Temple's bound by hand for the lowest Pᵉ level of charges −2, −1, +6 with masses 2, 1, ∞

Particles 1, 2 and 3 have charges −2, −1, +6 and masses 2, 1, ∞, and move in continuous space. With ħ = 1,
H = p₁²/4 + p₂²/2 − 12/r₁ − 6/r₂ + 2/r₁₂,
where r₁ and r₂ are measured from particle 3.
The Pᵉ sector has L = 1 and even parity. It has no s orbitals, so its continuum starts at E∞ = −36, the 2p energy of the pair (1, 3). Enclose its lowest level E₁ with a single exponential, relative to the binding energy B = E∞ − E₁.

Bounds are rounded outwards (lower ones down, upper ones up). Gaps and the final percentages come from the printed numbers.

The next level. Removing the positive term 2/r₁₂ lowers the first levels to −40.5 (2p2p), −38 (2p3p), −37.125 (2p4p) and −36.72 (2p5p). On 2p2p, 2p3p and 2p4p, r₁₂ has the matrix D ≈ [0.8635, −0.2878, −0.1194; −0.2878, 2.097, −0.6228; −0.1194, −0.6228, 3.841], and by Cauchy–Schwarz 1/r₁₂ is at least the operator that is D⁻¹ on them and 0 elsewhere (Bazley's projection). Adding 2D⁻¹ to their energies gives [−38.0385, 0.3788, 0.1379; 0.3788, −36.9397, 0.1837; 0.1379, 0.1837, −36.5702], with eigenvalues −38.160, −36.945 and −36.443. 2p5p and the higher states stay put, so, rounding down, E₂ ≥ −36.95. With no level in between, (H − E₁)(H + 36.95) ≥ 0, which is Temple's E₁ ≥ ⟨H⟩ − σ²/(−36.95 − ⟨H⟩) for a state with ⟨H⟩ < −36.95 and variance σ².

An uncorrelated function. Take φ = A exp(−12r₁ − 2r₂), with wⱼ = xⱼ + iyⱼ, A = w₁z₂ − z₁w₂ and θᵢ the angle at particle i:
Hφ/φ = −38 − 2/r₂ + 2/r₁₂.
Here ⟨1/r₂⟩ = 1 and ⟨1/r₁₂⟩ = 16386/16807, so ⟨H⟩ ≈ −38.0000 − 2.0000 + 1.9499 = −38.0501, which rounds up to −38.050. Also ⟨1/r₁₂²⟩ ≈ 1.245, ⟨1/r₂²⟩ = 4/3 and ⟨1/(r₂r₁₂)⟩ = 3030/2401. The covariances of 1/r₂ and 1/r₁₂ are
[0.3333, 0.2870; 0.2870, 0.2945].
Weighted by the coefficients in Hφ/φ, the diagonal gives 1.333 + 1.178 and the cross terms −2.296, so σ² ≈ 0.215. Subtracting 0.215/1.1 gives −38.246 ≤ E₁ ≤ −38.050.

A correlated function. Take φ = A exp(−12r₁ − 2.2r₂ + 0.1r₁₂):
Hφ/φ = −38.4275 − 1.6/r₂ + 1.7/r₁₂ + 0.6 cos θ₁ + 0.22 cos θ₂.
Here ⟨1/r₂⟩ ≈ 1.0514, ⟨1/r₁₂⟩ ≈ 1.0198, ⟨cos θ₁⟩ ≈ 0.17831 and ⟨cos θ₂⟩ ≈ 0.97258, so ⟨H⟩ ≈ −38.4275 − 1.6822 + 1.7337 + 0.1070 + 0.2140 = −38.055. The covariances of 1/r₂, 1/r₁₂, cos θ₁ and cos θ₂ are
[0.36985, 0.31256, 0.052093, −0.020860; 0.31256, 0.31934, −0.0034190, −0.018649; 0.052093, −0.0034190, 0.19465, −0.0031082; −0.020860, −0.018649, −0.0031082, 0.0030184].
Weighted by the coefficients in Hφ/φ, the diagonal gives 0.9468 + 0.9229 + 0.0701 + 0.0001 and the cross terms −1.8074, so σ² ≈ 0.1325. Subtracting 0.1325/1.105 gives −38.175 ≤ E₁ ≤ −38.055.

For scale, a separate calculation with 91 Hylleraas terms gives −38.05816 ≤ E₁ ≤ −38.05797, whose upper end gives B ≈ 2.06. These are several choices of exp(−αr₁ − βr₂ + γr₁₂), some tuned on a coarse grid:
choice | α, β, γ | E₁ ≤ | σ² | E₁ ≥ | gap/B
hydrogenic | 12, 3, 0 | −37.654 | 2.37 | −41.03 | 1.6
tuned for ⟨H⟩ at γ = 0 | 12, 2, 0 | −38.050 | 0.215 | −38.246 | 0.095
tuned for Temple at γ = 0 | 12, 2, 0 | −38.050 | 0.215 | −38.246 | 0.095
tuned for ⟨H⟩ | 12, 2.2, 0.1 | −38.055 | 0.1325 | −38.175 | 0.058
tuned for Temple | 12, 2.2, 0.1 | −38.055 | 0.1325 | −38.175 | 0.058
exact cusps | 12, 3, 2/3 | −37.933 | 2.97 | −40.96 | 1.5

One more term, ψ = (1 + t f) A exp(−12r₁ − 2.2r₂ + 0.1r₁₂), with t chosen for the lower bound:
f | t | E₁ ≤ | σ² | E₁ ≥ | gap/B
r₁₂² | −0.011 | −38.0539 | 0.126 | −38.169 | 0.056
r₁r₂ cos θ₃ | 0.031 | −38.055 | 0.120 | −38.164 | 0.053
r₂² | 0.12 | −38.031 | 0.141 | −38.162 | 0.064
The table leaves out f = r₁₂, (r₁ − r₂)², r₁r₂, r₁, r₂ and (r₁₂ − r₂), each of which removes under 3% of the lower bound's error. For f = r₂², in Lehmann's form, E₁ ≥ −36.95 + ‖(H + 36.95)ψ‖²/⟨ψ|H + 36.95|ψ⟩ ≈ −36.95 − (1.354 + 4.398t + 4.449t²)/(1.105 + 3.834t + 2.822t²), which at t = 0.12 is at least −38.162.

Measured from −38.05797, that function's upper bound is 1.3% of B higher and its lower bound 5.1% lower, against 120% without repulsion. Bazley's small matrix itself gives E₁ ≥ −38.17, which is 5.4% lower.